Searching for the best lower bound from a fixed number of operators: 4 electrons in 5 orbitals of vinylborane with its C1–H4 and C1–H5 bonds stretched to 1.40 Å

Vinylborane (C₂H₅B, SMILES C=CB, with its heavy atoms numbered from the left), with its C1–H4 and C1–H5 bonds stretched from 1.08 to 1.40 Å. Bond lengths in Å: C1–C2 1.33. We keep 4 electrons in 5 delocalized RHF/cc-pVDZ orbitals, named by their main parts, and freeze the other 18. Filled in the mean field: 1 = σ(C1–H5), 2 = π(C1–C2). Empty: 3 = p(B) − π*(C1–C2), 4 = p(B) + π*(C1–C2), 5 = σ*(C1–H5).

Let a_p and b_p remove an up and a down electron from orbital p, and E_pq = a_p†a_q + b_p†b_q. Then H = Σ h_pq E_pq + ½ Σ (pq|rs) (E_pq E_rs − δ_qr E_ps) is defined by these rounded integrals, with h_pq = h_qp and (pq|rs) = (qp|rs) = (rs|pq). Any others are set to zero. That can drop small repulsion integrals, apart from their mean field, which we add to h. With that and the rounding, this H is only a model of the active space. Energies are in millihartree.
h11 = −1823, h22 = −1459, h33 = −952, h44 = −958, h55 = −1278, h15 = −156, h23 = 201, h24 = −54, h34 = 312
(11|11) = 605, (11|22) = 323, (11|33) = 251, (11|44) = 289, (11|55) = 575, (22|22) = 430, (22|33) = 317, (22|44) = 403, (22|55) = 331, (33|33) = 374, (33|44) = 346, (33|55) = 258, (44|44) = 421, (44|55) = 297, (55|55) = 592
(12|12) = 13, (13|13) = 12, (14|14) = 12, (15|15) = 158, (23|23) = 65, (24|24) = 92, (25|25) = 9, (34|34) = 103, (35|35) = 9, (45|45) = 10
(11|15) = 13, (11|23) = −90, (11|24) = 52, (11|34) = −104, (22|15) = 76, (22|23) = −34, (22|24) = −38, (22|34) = −82, (33|15) = 58, (33|23) = 11, (33|24) = 13, (33|34) = 28, (44|15) = 69, (44|24) = −52, (44|34) = −40, (55|15) = 3, (55|23) = −90, (55|24) = 52, (55|34) = −106
(12|13) = −12, (12|14) = 12, (12|25) = 9, (12|35) = −9, (12|45) = 9, (13|14) = −12, (13|25) = −9, (13|35) = 9, (13|45) = −10, (14|25) = 9, (14|35) = −9, (14|45) = 10, (15|23) = −33, (15|24) = 24, (15|34) = −37, (23|24) = −48, (23|34) = 62, (24|34) = −4, (25|35) = −9, (25|45) = 9, (35|45) = −9

E₀ is the lowest energy of this finite-basis H for 4 electrons with total spin 0. ⟨H⟩ is linear in the moments γ_pq = ⟨E_pq⟩ and Γ(pq|rs) = ⟨E_pq E_rs⟩ − δ_qr γ_ps, the spin-free one- and two-electron reduced density matrices (RDMs). As H is real, we can take the state to be real, with γ_pq = γ_qp and Γ(pq|rs) = Γ(rs|pq) = Γ(qp|sr). Minimizing ⟨H⟩ over all values of the moments that meet a chosen set of necessary conditions is a semidefinite program, and gives a lower bound (the variational 2-RDM method, or bootstrap).

Our operators are the excitations E_pq, the triplet excitations M_pq = √6 b_p†a_q, the singlet pairs S_pq = b_q a_p + b_p a_q, the triplet pairs T_pq = √6 a_q a_p, the hole pairs S† and T†, and c_p = √2 a_p and c†. The square roots only clear fractions. Averaging a state over all directions of its spin leaves γ and Γ unchanged, so we always do so, for trial states too. Then γ and Γ determine the averages of our operators' products, through ⟨a_p†a_q⟩ = γ_pq/2, ⟨a_p†b_r†b_s a_q⟩ = [2Γ(pq|rs) + Γ(ps|rq)]/6 and ⟨a_p†a_r†a_s a_q⟩ = [Γ(pq|rs) − Γ(ps|rq)]/6, and the same with a and b exchanged.

The N-representability conditions that we impose are:
- Sum rules, two for the number of electrons and one for the total spin: Σ γ_pp = 4, Σ_r Γ(pq|rr) = 3γ_pq and Σ_r Γ(pr|rq) = 0.
- The square O†O has ⟨O†O⟩ ≥ 0 for every real combination O of the operators in a chosen basis, so that their moment matrix ⟨A†B⟩ is positive semidefinite. It has a block for each type of operator, and the constant 1 counts as type E. Complete blocks give the P (S, T), Q (S†, T†) and G (E, M) conditions.

For a cubic operator O, the three-body terms cancel in the anticommutator {O†, O} = O†O + OO†, which we take as its square. So ⟨{O†, O}⟩ ≥ 0 is one more condition on the same moments (Erdahl). Cubic operators in the basis get blocks of their own, with entries ⟨{A†, B}⟩. The blocks Ec and Ma hold the products E_pq c_r (spin 1/2) and M_pq a_r (spin 3/2), and if complete they give the T2 condition. Sc and Ta hold S_pq c_r (spin 1/2) and T_pq a_r (spin 3/2), and give T1. Not all are independent, as S_pq c_r + S_qr c_p + S_rp c_q = 0.

This H is small enough to diagonalize, so we do that first. To make a trial state, we take the main kets of the exact lowest state, and optimize and round their amplitudes. This trial state, which we don't normalize, gives an upper bound. In its kets, pq creates the singlet pair a_p†b_q† + a_q†b_p†, and pp creates a_p†b_p†.
ψ = 500|11 22⟩ − 68|22 55⟩ − 55|11 33⟩ − 53|11 44⟩ + 43|11 34⟩ − 10|12 35⟩ + 9|12 45⟩ + 8|33 55⟩ + 7|44 55⟩ − 6|11 23⟩ − 6|34 55⟩ + 5|15 23⟩ + 4|11 24⟩ − 4|22 33⟩ + 4|22 34⟩ − 3|22 44⟩ − 2|11 55⟩ − 2|15 22⟩ − 2|15 34⟩ + |15 44⟩
Its energy is U ≈ −4314.065, and its correlation energy, counted from its first ket, is 51. The orbitals hold 1.96, 1.92, 0.04, 0.04 and 0.04 electrons. By the gap we mean U minus the lower bound, and by a gain or loss a rise or fall of the lower bound. We also use E₀ to judge our progress and decide when to stop.

We start with every linear and quadratic operator in the basis. The bound is then −4316.365.

We may add 12 operators, and want the smallest gap. We first choose them greedily. At each step we look for single operators or small groups that would rule out the current minimizer, and shortlist them, mainly by cheap estimates that use ψ. We try each candidate by solving again, and keep the one that raises the bound most per operator. Those that we show or work through are picked afterwards: the winner, and a sample that favours large gains and violations. Choices are made before rounding, and ties or very near ties are broken arbitrarily. Gains, losses and computed bounds follow from the rounded gaps, so a very small gain or loss shows as zero. Moments, matrix entries, weights and other diagnostics are each rounded from unrounded values, so they can disagree in the last digits, or show as zero when small. Numbers are computed in floating point unless they are called proved. Proved bounds are rounded outwards, and the windows between them come from the printed numbers, as do percentages. By the minimizer we mean the optimal moments, taken near their analytic centre if they aren't unique.

The dual solution is a certificate: it writes ⟨H⟩ as the bound plus nonnegative terms, such as weighted squares. A term's slack is its value in ψ, so the slacks add up to the gap and show where the bound, or ψ, falls short. In a tight certificate, an operator's square can therefore have a large weight only if the operator nearly annihilates ψ. A certificate's split into squares isn't unique, so squares that we quote in different places can come from different splits. If a square averages to −v at the minimizer, forcing it up to zero should raise the bound by about kv²/2, where k is its stiffness. A new operator often gains more than that, since it allows other squares too. One extra solve gives the stiffness of every square: 1/k = gᵀ(∇²Φ)⁻¹g, where g is the gradient of that average with respect to the independent moments, and Φ = −μ Σ log det is the interior-point solver's barrier, summed over the blocks and scalar inequalities, at the central path's point with μ = gap/200.

Step 1. The gap is 2.300. We try 22 candidates, and show 10.
Slack in each block or other part of the certificate, leaving out any that rounds to zero: E 1.21, M 0.35, S 0.29, S† 0.09, T 0.36.
Terms with most slack, taking at most one from each block: the square of E12 − 0.71 E53 − 0.28 E21 + 0.24 E54 + … with weight 30 has 0.8; the square of T15 − 0.11 T23 + … with weight 95 has 0.36.
(a) The minimizer has Γ(35|54) = 0.004 (−0.001 in ψ; coefficient −18 in ⟨H⟩, counting every term with this moment) and γ55 = 0.0434 (0.0402 in ψ). For A = S35c1, B = S45c1 and C = S55c2,
⟨{A†, A}⟩ = 4 − 2γ11 − 2γ33 − 2γ55 + Γ(11|33) + Γ(11|55) + 2Γ(33|55) + 2Γ(35|53) = 0.005
⟨{A†, B}⟩ = −2γ34 + Γ(11|34) + 2Γ(34|55) + 2Γ(35|54) = −0.001, ⟨{B†, B}⟩ = 4 − 2γ11 − 2γ44 − 2γ55 + Γ(11|44) + Γ(11|55) + 2Γ(44|55) + 2Γ(45|54) = 0.002
⟨{A†, C}⟩ = 2Γ(12|35) = 0.073, ⟨{B†, C}⟩ = 2Γ(12|45) = −0.066, ⟨{C†, C}⟩ = 8 − 4γ22 − 8γ55 + 4Γ(22|55) + 4Γ(55|55) = 0.41
So O = A − B − 0.3C has ⟨{O†, O}⟩ = −0.038, against 0.0030 in ψ.
Adding S35c1, S45c1 and S55c2 would give the enlarged matrix the lowest eigenvalue −0.018, whose eigenvector's square has stiffness 7500, which suggests a gain of 1.2. They gain 0.966, though none of them helps alone.
(b) The minimizer has Γ(12|35) = 0.037 (0.029 in ψ; coefficient −18 in ⟨H⟩) and Γ(15|51) = 0.0012 (−0.0002 in ψ; coefficient 158 in ⟨H⟩). For A = M11a5 and B = M21a3,
⟨{A†, A}⟩ = 3γ11 − 3Γ(11|11) − Γ(11|55) − 2Γ(15|51) = 0.000
⟨{A†, B}⟩ = −2Γ(12|35) − Γ(15|32) = −0.049, ⟨{B†, B}⟩ = 3γ22 − 2Γ(11|22) + Γ(11|33) − Γ(12|21) − Γ(13|31) − 2Γ(22|33) − Γ(23|32) = 0.21
So O = A + 0.2B has ⟨{O†, O}⟩ = −0.011, against 0.0022 in ψ.
Adding M11a5 and M21a3 would give eigenvalue −0.011 and stiffness 16000, so we expect 1.0. They gain 0.598, though neither helps alone.
Gains from other candidates: E12c2, E53c2 and E54c2 → 0.683; E21c1, E35c1 and E45c1 → 0.898; E21c5 and E35c5 → 0.572; E21c5, E35c5 and E45c5 → 0.911; M11a5 and M21a4 → 0.503; S11c3, S11c4 and S12c5 → 0.806; S11c3 and S12c5 → 0.451; S25c1 → 0.006.
We keep S35c1, S45c1 and S55c2.

Step 2. The gap is 1.334. We try 29 candidates, and show 12.
Slack by part: E 0.68, M 0.17, S 0.21, S† 0.07, T 0.09, Sc 0.11.
Terms with most slack: the square of E15 − 0.62 E55 − 0.59 E11 + 1.16 + … with weight 222 has 0.28; the square of S34 − 0.64 S44 − 0.36 S33 − 0.19 S22 + … with weight 84 has 0.18; the square of M55 − 0.87 M34 + 0.71 M44 − 0.62 M22 + … with weight 22 has 0.11.
(a) The minimizer has Γ(15|51) = 0.0023 (−0.0002 in ψ; coefficient 158 in ⟨H⟩). For A = M11a5,
⟨{A†, A}⟩ = 3γ11 − 3Γ(11|11) − Γ(11|55) − 2Γ(15|51) = −0.0016
So O = A has ⟨{O†, O}⟩ = −0.0016, against 0.0082 in ψ.
Adding M11a5 would give eigenvalue −0.0016 and stiffness 5100, so we expect 0.007. It gains 0.008.
(b) The minimizer has Γ(34|55) = −0.007 (−0.003 in ψ; coefficient −212 in ⟨H⟩) and Γ(33|55) = 0.010 (0.004 in ψ). For A = M31a5, B = M41a5, C = M13a5 and D = M14a5,
⟨{A†, A}⟩ = 3γ33 − 2Γ(11|33) + Γ(11|55) − Γ(13|31) − Γ(15|51) − 2Γ(33|55) − Γ(35|53) = −0.001
⟨{A†, B}⟩ = 3γ34 − 2Γ(11|34) − Γ(13|41) − 2Γ(34|55) − Γ(35|54) = 0.0013, ⟨{B†, B}⟩ = 3γ44 − 2Γ(11|44) + Γ(11|55) − Γ(14|41) − Γ(15|51) − 2Γ(44|55) − Γ(45|54) = 0.000
⟨{A†, C}⟩ = −3Γ(13|13) = 0.14, ⟨{B†, C}⟩ = −3Γ(13|14) = −0.13, ⟨{C†, C}⟩ = 3γ11 − 2Γ(11|33) − 2Γ(11|55) − Γ(13|31) − Γ(15|51) + Γ(33|55) − Γ(35|53) = 5.77
⟨{A†, D}⟩ = −3Γ(13|14) = −0.13, ⟨{B†, D}⟩ = −3Γ(14|14) = 0.07, ⟨{C†, D}⟩ = −2Γ(11|34) − Γ(13|41) + Γ(34|55) − Γ(35|54) = 0.10, ⟨{D†, D}⟩ = 3γ11 − 2Γ(11|44) − 2Γ(11|55) − Γ(14|41) − Γ(15|51) + Γ(44|55) − Γ(45|54) = 5.77
So O = A − 0.8B − 0.04C + 0.03D has ⟨{O†, O}⟩ = −0.020, against 0.0055 in ψ.
Adding M13a5, M14a5, M31a5 and M41a5 would give eigenvalue −0.012 and stiffness 5900, so we expect 0.42. They gain 0.407.
(c) The minimizer has Γ(22|55) = 0.066 (0.074 in ψ). For A = S12c5, B = S11c3 and C = S11c4,
⟨{A†, A}⟩ = 4 − 2γ11 − 2γ22 − 2γ55 + 2Γ(11|22) + Γ(11|55) + 2Γ(12|21) + Γ(22|55) = 0.006
⟨{A†, B}⟩ = 2Γ(12|35) = 0.058, ⟨{B†, B}⟩ = 8 − 8γ11 − 4γ33 + 4Γ(11|11) + 4Γ(11|33) = 0.29
⟨{A†, C}⟩ = 2Γ(12|45) = −0.052, ⟨{B†, C}⟩ = −4γ34 + 4Γ(11|34) = −0.13, ⟨{C†, C}⟩ = 8 − 8γ11 − 4γ44 + 4Γ(11|11) + 4Γ(11|44) = 0.28
So O = A − 0.1B + 0.1C has ⟨{O†, O}⟩ = −0.0077, against 0.0015 in ψ.
Adding S11c3, S11c4 and S12c5 would give eigenvalue −0.010 and stiffness 5900, so we expect 0.30. They gain 0.224, and separately they gain 0.033, 0.026 and 0.000.
Gains from other candidates: E12c5, E21c5, E35c5 and E45c5 → 0.290; M11a5, M21a3, M21a4 and M22a5 → 0.183; M31a5 → 0.004; M41a5 → 0.003; S11c2 → 0.043; S11c3 → 0.033; S15c4 → 0.045; S24c3 → 0.027; S55c1 → 0.023.
We keep M13a5, M14a5, M31a5 and M41a5.

Step 3. The gap is 0.927. We try 31 candidates, and show 8.
Slack by part: E 0.45, M 0.19, S 0.05, S† 0.05, T 0.03, Ma 0.05, Sc 0.11.
Terms with most slack: the square of E15 − 0.21 E55 − 0.19 E23 + 0.32 + … with weight 241 has 0.23; the square of M55 + 0.81 M33 + 0.68 M44 − 0.62 M43 + … with weight 32 has 0.14.
(a) For A = E25c1,
⟨{A†, A}⟩ = 2γ22 − Γ(11|22) + Γ(11|55) + 2Γ(25|52) = −0.00048
So O = A has ⟨{O†, O}⟩ = −0.00048, against 0.0026 in ψ.
Adding E25c1 would give eigenvalue −0.00048 and stiffness 7300, so we expect 0.001. It gains 0.000.
(b) The minimizer has Γ(11|33) = 0.0736 (0.0767 in ψ) and Γ(11|34) = −0.0704 (−0.0720 in ψ; coefficient −208 in ⟨H⟩). For A = S13c5 and B = S14c5,
⟨{A†, A}⟩ = 4 − 2γ11 − 2γ33 − 2γ55 + 2Γ(11|33) + Γ(11|55) + 2Γ(13|31) + Γ(33|55) = −0.0017
⟨{A†, B}⟩ = −2γ34 + 2Γ(11|34) + 2Γ(13|41) + Γ(34|55) = 0.0044, ⟨{B†, B}⟩ = 4 − 2γ11 − 2γ44 − 2γ55 + 2Γ(11|44) + Γ(11|55) + 2Γ(14|41) + Γ(44|55) = 0.003
So O = A − 0.6B has ⟨{O†, O}⟩ = −0.0059, against 0.0019 in ψ.
Adding S13c5 and S14c5 would give eigenvalue −0.0062 and stiffness 14000, so we expect 0.27. They gain 0.249, and separately they gain 0.076 and 0.090.
Gains from other candidates: M11a2 → 0.027; M21a5 → 0.098; S13c5, S14c5 and S25c1 → 0.267; S13c5 and S15c4 → 0.249; S15c2 → 0.017; S15c4 → 0.090.
We keep S13c5 and S14c5. Since S14c5 takes an electron from the nearly empty p(B) + π*(C1–C2), and its adjoint puts an electron into the nearly full σ(C1–H5), both nearly annihilate ψ, and its square averages to only 0.0044 there. The new certificate has S14c5 in the square of S45c1 − 0.93 S35c1 − 0.84 S14c5 + 0.81 S13c5 + …, with weight 26, and its cross terms with S14c5 supply −110 of the coefficient −208 of Γ(11|34) in ⟨H⟩.

In tables, O combines the new operators, and perhaps some already in the basis, so that its square has a negative average at the minimizer.

Steps 4 to 6, showing only what we keep:
step | gap | add | O | ⟨{O†, O}⟩ | in ψ | gain
4 | 0.678 | M51a4 | M31a5 − M41a5 − 0.1 M51a4 − 0.02 M13a5 | −0.0021 | 0.00055 | 0.049
5 | 0.629 | S11c2 | S35c1 − 0.8 S45c1 + 0.3 S14c5 − 0.23 S55c2 + 0.016 S11c2 | −0.00060 | 0.0010 | 0.036
6 | 0.593 | M21a5 | M41a5 − 0.9 M31a5 − 0.8 M21a5 + 0.02 M13a5 − 0.02 M14a5 | −0.0024 | 0.0014 | 0.036

With 12 operators added, the bound is −4314.622 and the gap is 0.557.

Later choices can make earlier ones redundant, so we next try swaps. We take out each of the added operators in turn, try up to 20 likely others in its place, and list the best of them. For up to seven rounds we make the best swap, unless it gains very little. After the first round, a table may show only the best swap and a random sample of the others.

Swap 1. The gap is 0.557.
take out | gap without it | put in | gap then
M13a5 | 0.911 | M51a3 | 0.576
M14a5 | 0.621 | M51a3 | 0.563
M21a5 | 0.593 | M11a2 | 0.573
M31a5 | 1.064 | S15c2 | 1.025
M41a5 | 0.953 | M11a2 | 0.906
M51a4 | 0.594 | M51a3 | 0.558
S11c2 | 0.596 | M12a5 | 0.568
S13c5 | 0.699 | S15c3 | 0.557
S14c5 | 0.718 | S15c4 | 0.557
S35c1 | 1.110 | S15c3 | 0.557
S45c1 | 1.058 | S15c4 | 0.557
S55c2 | 1.301 | M52a5 | 1.058
These swaps would gain very little, if anything, so we stop.

A greedy search favours the blocks that it has already opened. So for each block that lacks more than 5 operators at the start, we also try filling it first, and using the others only once it stops gaining. In both stages we undo any last steps that gain little per operator. These are the operators picked, with the gap after each:
Block Ec first: E21c5, E35c5 and E45c5 → 1.389; E12c5 → 1.094; E25c1 → 0.977; E15c2 → 0.897; E52c1 → 0.803; E45c1 → 0.736; E31c1 → 0.687; E21c1 and E35c1 → 0.616; E41c1 → 0.595.
Block Ma first: M11a5 and M21a3 → 1.702; M21a4 → 1.466; M12a3 and M12a4 → 1.041; M22a5 → 0.968; M21a2 → 0.929; M51a5 → 0.895; M23a5, M24a5, M52a3 and M52a4 → 0.791.
Block Sc first: S35c1, S45c1 and S55c2 → 1.334; S11c3, S11c4, S12c5 and S25c1 → 0.995; S22c3, S22c4 and S44c3 → 0.668; S55c3 → 0.577; S33c4 → 0.527.
Block Ta first: we find no operator or small group in it that is worth adding.
We also try a beam search, with a tighter shortlist. It extends each basis by only its most promising candidates, and keeps the best four such bases of each size, counting those with equal gaps as one. It picks these, with the gap after each: M11a5 and M21a3 → 1.702; M12a5, M21a5, M22a3 and M22a4 → 0.857; M51a2 → 0.674; M33a4 → 0.620; M41a5 → 0.585; M31a5 → 0.553; M52a5 → 0.527; M53a5 → 0.507.

We can also work downwards, by completing blocks and then repeatedly dropping the new operators that the certificate needs least, until few enough are left:
blocks completed | new operators | gap with them all | left after pruning | gap
Ec | 125 | 0.067 | E14c5, E15c4, E21c1, E21c5, E31c5, E35c1, E35c5, E41c5, E45c1, E51c3, E52c5, E55c2 | 0.798
Ma | 50 | 0.218 | M11a2, M12a5, M14a5, M21a2, M21a5, M31a5, M32a4, M41a5, M42a3, M51a3, M51a4, M52a5 | 0.477
Sc | 50 | 0.264 | S11c2, S11c5, S13c5, S14c5, S33c2, S34c2, S35c1, S35c4, S44c2, S45c1, S45c3, S55c2 | 0.671

The best choice that we kept is M11a2, M12a5, M14a5, M21a2, M21a5, M31a5, M32a4, M41a5, M42a3, M51a3, M51a4 and M52a5, with a gap of 0.477 against the greedy 0.557. It has 5 operators in common with the greedy choice.

Completing every cubic block would leave a gap of 0.066.

The sum-of-squares certificate for the conditions that we chose, rounded to rational numbers and verified in exact arithmetic, proves E₀ ≥ −4314.543. These are some of its main squares:
weight | operator | slack
268 | E15 − 0.23 E55 − 0.22 E11 + 0.37 + … | 0.164
85 | E24 − 0.84 E23 + 0.21 E55 − 0.5 + … | 0.091
45 | M15 − 0.21 M23 − 0.14 M51 + 0.12 M24 + … | 0.026
67 | M31a5 − 0.93 M41a5 + 0.35 M21a5 + 0.14 M11a2 + … | 0.015
66 | M52a5 − 0.48 M11a2 + 0.43 M42a3 + 0.38 M32a4 + … | 0.011
30 | M11a2 − 0.5 M32a4 − 0.5 M42a3 − 0.49 M21a5 + … | 0.023
The sum E11 + E55 counts the electrons in σ(C1–H5) and σ*(C1–H5) together, and that number fluctuates much less than its parts: its variance is 0.00092 in ψ, against 0.075 for E55 alone.
To see why M15 and M51 go together, note that M15|22 55⟩ = −M51|11 22⟩. These kets have amplitudes −68 and 500 in ψ, so they cancel in M15 − 0.14 M51. Its square averages to 0.0043 in ψ, against 0.11 for M15 alone.
Since M32a4 takes an electron from the nearly empty p(B) + π*(C1–C2), and its adjoint takes an electron from the nearly empty p(B) − π*(C1–C2), both nearly annihilate ψ, and its square averages to only 0.074 there.

With the trial state, we have proved −4314.543 ≤ E₀ ≤ −4314.065, a window of 0.478, or 0.94% of ψ's correlation energy. Our earlier diagonalization gave E₀ ≈ −4314.107, so the lower bound is off by 0.436 and the upper by 0.042.